The order of the low levels of BeHe₂⁶⁺ (equilateral triangle, R = 1 bohr)

Two electrons move in the continuum around fixed nuclei: Be, He(1) and He(2) form an equilateral triangle of side R, where R = 1. In atomic units Ĥ = h₁ + h₂ + 1/r₁₂, with h = −∇²/2 − 4/r_Be − 2/r_He(1) − 2/r_He(2). Energies omit the nuclear repulsion, 4/1 + 2·8/1 = 20. The point group is C2v, with Be at (0, 0, 0.43), He(1) at (0, 0.50, −0.43) and He(2) at (0, −0.50, −0.43). Levels are numbered 1¹A₁, 2¹A₁, … in each sector. How much of their order can be proved?

Bounds are rounded outwards (lower ones down, upper ones up). Gaps come from the printed numbers.

The states of h below −1.58 are counted by the eigenvalues above 1 of its Birman–Schwinger kernel. Expanding that in 1950 Sturmians, with a bound on the rest, shows that eigenvalue number 30 is at most 0.963, so there are only 29: 12×a₁ + 7×b₂ + 7×b₁ + 3×a₂. Gaussian orbitals |i⟩ approximate those, and 4×a₁ + b₂ + 2×b₁ + a₂ more allow for correlation. Bounds on their residuals prove h ≥ Σ eᵢ|i⟩⟨i| − 1.58(1 − P), where P projects on all 37. These are the main ones used below, with their radius about the centre of charge, their mean inverse distance from each kind of centre (which shows where they sit) and their e:

orbital | √⟨r²⟩ | ⟨1/r_Be⟩ | ⟨1/r_He(1)⟩ | e
1a₁ | 0.574 | 3.86 | 1.09 | −12.141
2a₁ | 0.802 | 1.45 | 1.75 | −7.839
1b₂ | 0.921 | 1.10 | 1.60 | −6.505
1b₁ | 1.03 | 1.20 | 0.96 | −5.362
3a₁ | 1.4 | 1.16 | 0.72 | −4.499
2b₂ | 1.3 | 1.05 | 0.99 | −3.973
4a₁ | 1.4 | 0.95 | 0.95 | −3.800
2b₁ | 1.5 | 0.83 | 0.77 | −3.391
5a₁ | 1.8 | 0.76 | 0.73 | −3.308

Without repulsion a configuration has its bare energy, the sum of its e. A state with an electron outside P is only known to lie above −12.141 − 1.58 = −13.721, a ceiling on every bound from these orbitals. Bazley's projection restores part of the repulsion: by Cauchy–Schwarz, 1/r₁₂ is at least the operator that is (Q r₁₂ Q)⁻¹ on a set Q of configurations and 0 elsewhere, so that replacement lowers every level. Here Q holds all 1369 products, and the true Ĥ in the same space gives upper bounds (23 s). Each gap is relative to the level's distance below the one-electron ion at −12.136.

level | leading configuration (uncertified) | its bare energy | lower | upper | gap
1¹A₁ | (1a₁)² 97% | −12.141 − 12.141 = −24.282 | −22.234 | −22.035 | 2.0%
1³A₁ | 1a₁ 2a₁ over 99% | −12.141 − 7.839 = −19.980 | −18.968 | −18.943 | 0.37%
2¹A₁ | 1a₁ 2a₁ 96% | −12.141 − 7.839 = −19.980 | −18.655 | −18.536 | 1.9%
1³B₂ | 1a₁ 1b₂ over 99% | −12.141 − 6.505 = −18.646 | −17.679 | −17.632 | 0.86%
1¹B₂ | 1a₁ 1b₂ 98% | −12.141 − 6.505 = −18.646 | −17.577 | −17.491 | 1.6%
1³B₁ | 1a₁ 1b₁ 98% | −12.141 − 5.362 = −17.503 | −16.505 | −16.480 | 0.58%
1¹B₁ | 1a₁ 1b₁ 96% | −12.141 − 5.362 = −17.503 | −16.386 | −16.331 | 1.3%
2³A₁ | 1a₁ 3a₁ 98% | −12.141 − 4.499 = −16.640 | −15.780 | −15.754 | 0.72%
3¹A₁ | 1a₁ 3a₁ 94% | −12.141 − 4.499 = −16.640 | −15.677 | −15.613 | 1.8%
2³B₂ | 1a₁ 2b₂ 97% | −12.141 − 3.973 = −16.114 | −15.243 | −15.192 | 1.7%
3³A₁ | 1a₁ 4a₁ 94% | −12.141 − 3.800 = −15.941 | −15.204 | −15.174 | 0.99%
2¹B₂ | 1a₁ 2b₂ 94% | −12.141 − 3.973 = −16.114 | −15.193 | −15.115 | 2.6%
4¹A₁ | 1a₁ 4a₁ 91% | −12.141 − 3.800 = −15.941 | −15.144 | −15.080 | 2.2%
2³B₁ | 1a₁ 2b₁ 96% | −12.141 − 3.391 = −15.532 | −14.803 | −14.772 | 1.2%
4³A₁ | 1a₁ 5a₁ 94% | −12.141 − 3.308 = −15.449 | −14.792 | −14.767 | 0.95%
2¹B₁ | 1a₁ 2b₁ 94% | −12.141 − 3.391 = −15.532 | −14.777 | −14.732 | 1.7%
5¹A₁ | 1a₁ 5a₁ 87% | −12.141 − 3.308 = −15.449 | −14.770 | −14.732 | 1.5%

The same calculation puts every other level at −14.731 or above, so exactly 9·1 + 8·3 = 33 states lie lower, counting each level's spin and spatial degeneracy. The proved order is 1¹A₁ < 1³A₁ < 2¹A₁ < 1³B₂ < 1¹B₂ < 1³B₁ < 1¹B₁ < 2³A₁ < 3¹A₁ < {2³B₂, 3³A₁, 2¹B₂, 4¹A₁} < {2³B₁, 4³A₁, 2¹B₁, 5¹A₁}, with chains of overlapping enclosures in braces. Within braces, 2³B₂ and 3³A₁ lie below 4¹A₁; 2³B₁ lies below 5¹A₁.

Separate Temple–Lehmann bounds with correlated Gaussians narrow 1¹A₁ to [−22.0471442, −22.0471114], 1³A₁ to [−18.9450690, −18.9450002] and 1³B₂ to [−17.636697, −17.636546].

Where one configuration makes up at least half of both a triplet and a singlet of the same symmetry, the best of these enclosures test Hund's rule. The means are those of the pure configuration in each spin:

configuration | levels | ⟨r₁₂⟩ | ⟨1/r₁₂⟩ | singlet − triplet | lower level
1a₁ 2a₁ | 1³A₁, 2¹A₁ | 1.08, 0.947 | 1.05, 1.46 | [0.2900002, 0.4090690] | triplet
1a₁ 1b₂ | 1³B₂, 1¹B₂ | 1.11, 1.03 | 1.03, 1.21 | [0.059546, 0.145697] | triplet
1a₁ 1b₁ | 1³B₁, 1¹B₁ | 1.11, 1.02 | 1.06, 1.26 | [0.094, 0.174] | triplet
1a₁ 3a₁ | 2³A₁, 3¹A₁ | 1.29, 1.25 | 0.919, 1.11 | [0.077, 0.167] | triplet
1a₁ 2b₂ | 2³B₂, 2¹B₂ | 1.26, 1.22 | 0.951, 1.07 | [−0.001, 0.128] | undecided
1a₁ 4a₁ | 3³A₁, 4¹A₁ | 1.53, 1.50 | 0.810, 0.934 | [0.030, 0.124] | triplet
1a₁ 2b₁ | 2³B₁, 2¹B₁ | 1.53, 1.51 | 0.786, 0.842 | [−0.005, 0.071] | undecided
1a₁ 5a₁ | 4³A₁, 5¹A₁ | 1.74, 1.73 | 0.689, 0.741 | [−0.003, 0.060] | undecided